Six strictly correlated electrons in a row of three model atoms

On a continuous line, the density ρ is a sum of normalized peaks, with weights 1 for exp(−1.5|x|), 2.9 for exp(−3|x − 6|) and 2.1 for exp(−1.5|x − 9|). Pairs at distance d repel with w = 1/d. V is the least mean repulsion of any plan, a joint distribution of the six positions with density ρ.

Bounds on the repulsion are rounded outwards (lower ones down, upper ones up). Gaps come from the printed numbers.

Let N(x) be the mean number to the left of x. For falling, convex w, Seidl's plan is optimal (Colombo, De Pascale and Di Marino): draw t uniformly from (0, 1), and put the electrons where N(x) = t, t + 1, t + 2, t + 3, t + 4 and t + 5. It keeps the count in every interval as steady as whole numbers allow. Here the electrons' territories meet at x = 3.71, 5.87, 6.15, 7.53 and 9.03.

To bound its energy, cut t into K equal slices. Since w is convex, a pair's mean repulsion in a slice is at least w at its mean distance (Jensen), and at most the chord of w there, drawn across all distances that the positions' ranges allow (w at the least, if they are unbounded). For K = 5, with the chords from unrounded positions:
t | ranges of the positions | mean positions | repulsion ≥ | ≤
0 to 0.2 | −∞ to −0.61, 3.71 to 5.33, 5.87 to 5.93, 6.15 to 6.23, 7.53 to 8.17, 9.03 to 9.18 | −1.2775, 5.0016, 5.9044, 6.1926, 7.8890, 9.1042 | 9.21 | 10.39
0.2 to 0.4 | −0.61 to −0.15, 5.33 to 5.57, 5.93 to 5.99, 6.23 to 6.34, 8.17 to 8.51, 9.18 to 9.37 | −0.3533, 5.4626, 5.9605, 6.2858, 8.3519, 9.2727 | 10.23 | 10.75
0.4 to 0.6 | −0.15 to 0.15, 5.57 to 5.70, 5.99 to 6.03, 6.34 to 6.50, 8.51 to 8.73, 9.37 to 9.64 | 0.0000, 5.6383, 6.0091, 6.4147, 8.6245, 9.4992 | 10.35 | 10.84
0.6 to 0.8 | 0.15 to 0.61, 5.70 to 5.80, 6.03 to 6.09, 6.50 to 6.78, 8.73 to 8.90, 9.64 to 10.11 | 0.353, 5.752, 6.060, 6.624, 8.817, 9.848 | 9.84 | 10.39
0.8 to 1 | 0.61 to 3.71, 5.80 to 5.87, 6.09 to 6.15, 6.78 to 7.53, 8.90 to 9.03, 10.11 to ∞ | 1.267, 5.837, 6.120, 7.103, 8.967, 10.772 | 8.62 | 9.86

Averaging over the slices, with the last upper bound standing for V in gap/V:
K | V ≥ | V ≤ | gap/V | time
1 | 8.71 | no bound | – | 0.02 s
2 | 9.35 | 14.64 | 54% | 0.02 s
5 | 9.650 | 10.446 | 8.2% | 0.05 s
20 | 9.728 | 9.792 | 0.66% | 0.2 s
100 | 9.7354 | 9.7397 | 0.044% | 0.8 s
500 | 9.73601 | 9.73637 | 0.0037% | 4 s

The dual certificate is the Kantorovich potential u, whose slope at x is the leftward force from the other electrons when one is at x. With u(−∞) = 0, uncertified and from unrounded positions:
x | ρ | N(x) | the others | u′ | u
−2 | 0.037 | 0.025 | 4.6, 5.9, 6.2, 7.6, 9.0 | 0.07 | 0.61
−1 | 0.17 | 0.112 | 5.1, 5.9, 6.2, 7.9, 9.1 | 0.09 | 0.69
0 | 0.75 | 0.500 | 5.6, 6.0, 6.4, 8.6, 9.5 | 0.11 | 0.79
1 | 0.17 | 0.888 | 5.8, 6.1, 7.0, 9.0, 10.5 | 0.14 | 0.91
2 | 0.037 | 0.975 | 5.9, 6.1, 7.4, 9.0, 11.5 | 0.19 | 1.07
3 | 0.0091 | 0.995 | 5.9, 6.2, 7.5, 9.0, 12.5 | 0.31 | 1.31
4 | 0.014 | 1.003 | −3.4, 5.9, 6.2, 7.5, 9.0 | 0.60 | 1.75
5 | 0.22 | 1.075 | −1.3, 5.9, 6.2, 7.8, 9.1 | 2.12 | 2.87
6 | 4.4 | 2.462 | −0.1, 5.6, 6.4, 8.6, 9.4 | 0.31 | 9.54
7 | 0.30 | 3.880 | 1.0, 5.8, 6.1, 9.0, 10.4 | −1.68 | 3.37
8 | 0.36 | 4.131 | −0.9, 5.2, 5.9, 6.2, 9.1 | 0.11 | 2.75
9 | 1.6 | 4.950 | 1.5, 5.9, 6.1, 7.3, 11.0 | −0.34 | 3.27
10 | 0.35 | 5.766 | 0.5, 5.8, 6.1, 6.7, 8.9 | −1.01 | 1.96
11 | 0.078 | 5.948 | 1.5, 5.9, 6.1, 7.3, 9.0 | −0.41 | 1.32
12 | 0.017 | 5.988 | 2.5, 5.9, 6.1, 7.5, 9.0 | −0.23 | 1.01

Moving the peaks, with their shapes fixed (K = 200):
centres | V ≥ | V ≤
0, 3, 4.5 | 13.5595 | 13.5612
0, 4.5, 6.75 | 10.9975 | 10.9989
0, 9, 13.5 | 8.5997 | 8.6013
0, 12, 18 | 8.0948 | 8.0966